Closed-form bounds for an acyclic C₁₄H₁₆ non-Kekulé diradical in the Hubbard model

The molecule is C₁₄H₁₆, with the SMILES [CH2]C(=C)C(=C)C(C=C)=C([CH2])C(=C)C=C. Its 14 carbons, numbered in that order, have one π orbital each, and the 13 bonds are 1–2–3, 4–5, 6–7–8, 9–10, 11–12, 13–14, 2–4, 4–6, 6–9, 9–11 and 11–13. The Hamiltonian is H = −t Σ hᵢⱼ + U Σ nᵢ↑nᵢ↓, where hᵢⱼ = Σσ (c†ᵢσ cⱼσ + h.c.) hops along a bond. Here t = 1 and U = 3, so energies are in units of t.

We bracket E₀, the lowest energy of this finite lattice model with 14 π electrons, from the bond graph and its spectrum. Working figures are rounded, while bounds come from interval arithmetic.

Bounds are rounded outwards (lower ones down, upper ones up), and working figures to the nearest. Gaps and percentages come from the printed bounds.

The graph is bipartite, with the seven atoms 1, 3, 4, 7, 9, 12 and 13 on one sublattice and seven on the other, so by Lieb's theorem the ground state has spin 0. Its adjacency matrix A has two zero eigenvalues, and the others are ±x, where y = x² solves y⁶ − 13y⁵ + 61y⁴ − 129y³ + 127y² − 55y + 8 = 0. So x = 2.2982, 1.8936, 1.4729, 1, 0.8211 and 0.5374. Dropping the repulsion gives E₀ ≥ −2Σx ≥ −16.047.

At half filling the repulsion equals 1.5Σ(nᵢ − 1)². Give each atom all of its repulsion and half of each hop. Its d neighbours act as one orbital with hopping √d/2, so that star's lowest energy is 0.75 − √(0.5625 + d). With seven of degree 1, two of degree 2 and five of degree 3, E₀ ≥ −7×0.5000 − 2×0.8508 − 5×1.1375 = −10.8891.

Langer and Mattis's bound splits H − 10.5 by spin, into two copies of Tσ + 0.75Σsᵢ(nᵢσ − ½), where Tσ is one spin's hopping and sᵢ = 2nᵢ,−σ − 1 = ±1 is conserved. With s the diagonal matrix of those signs, each is at least −½tr√(A² + 0.5625 − 0.75(As + sA)). Changing sign on one sublattice reverses only the last term, so by concavity it can be dropped:
E₀ ≥ 10.5 − tr√(A² + 0.5625) ≈ 10.5 − 2(2.4175 + 2.0367 + 1.6529 + 1.2500 + 1.1121 + 0.9227) − 2×0.75 = −9.7838, and the certified bound is E₀ ≥ −9.784.

Counting closed walks avoids the eigenvalues. From tr A² = 26, Jensen's inequality gives E₀ ≥ 10.5 − 14√(13/7 + 0.5625) ≥ −11.278. The graph has 13 bonds, 17 two-bond paths, 20 three-bond paths and five three-armed stars, so tr A⁴ = 2×13 + 4×17 = 94 and tr A⁶ = 2×13 + 12×17 + 6×20 + 12×5 = 410. The Gauss rule with these moments of y = x² has nodes at the roots of 20y² − 103y + 57, 0.6306 and 4.5194, with weights 9.5844 and 4.4156. It can only overestimate √(y + 0.5625), whose fourth derivative is negative, so E₀ ≥ −9.924, which recovers 91% of the 1.494 that Jensen lost.

For upper bounds, let the two spins fill the negative levels of −A with opposite staggered potentials ±Δ. At Δ = 1, with ω = √(x² + Δ²), each eigenvalue ±x contributes −x²/ω to the hopping energy and Δ/ω to the total staggered moment.

x | eigenvalues | ω | x²/ω | Δ/ω
2.2982 | 2 | 2.5063 | 2.1074 | 0.3990
1.8936 | 2 | 2.1414 | 1.6745 | 0.4670
1.4729 | 2 | 1.7803 | 1.2186 | 0.5617
1.0000 | 2 | 1.4142 | 0.7071 | 0.7071
0.8211 | 2 | 1.2939 | 0.5211 | 0.7729
0.5374 | 2 | 1.1353 | 0.2544 | 0.8808
0.0000 | 2 | 1.0000 | 0.0000 | 1.0000

The hopping energy is −12.9662, and the moment per atom is m = 0.68407. Each atom's double occupancy is (1 − mᵢ²)/4, and uneven moments only lower the total, so this spin-density wave's repulsion is at most 10.5(1 − m²) ≈ 5.5865, and E₀ ≤ −7.379. A self-consistent unrestricted determinant reaches −7.517, with |n↑ − n↓| = 0.82 (1, 3), 0.80 (5, 10, 12), 0.78 (8), 0.77 (14), 0.62 (13), 0.61 (7), 0.55 (6), 0.53 (4, 9, 11) and 0.51 (2) on the atoms in brackets.

A product of singlets puts the two-electron ground state on 2–3, 4–6, 7–8, 9–10, 11–12 and 13–14 (1.5 − √6.25 = −1.0000 each), and leaves one electron on each of atoms 1 and 5. The other seven bonds average to zero, so E₀ ≤ −6.000.

With the unrestricted determinant, −9.784 ≤ E₀ ≤ −7.517, a gap of 30% of that state's binding energy from separate atoms. Redoing the closed-form constructions at other U gives:

U | E₀ ≥ | ≤ spin-density wave | ≤ product of singlets | gap to the best of these
0.5 | −14.636 | −14.341 | −10.593 | 2.1%
1 | −13.396 | −12.665 | −9.369 | 5.8%
2 | −11.359 | −9.609 | −7.416 | 18%
4 | −8.543 | −5.894 | −4.970 | 45%
8 | −5.508 | −3.164 | −2.832 | 74%
16 | −3.088 | −1.613 | −1.477 | 91%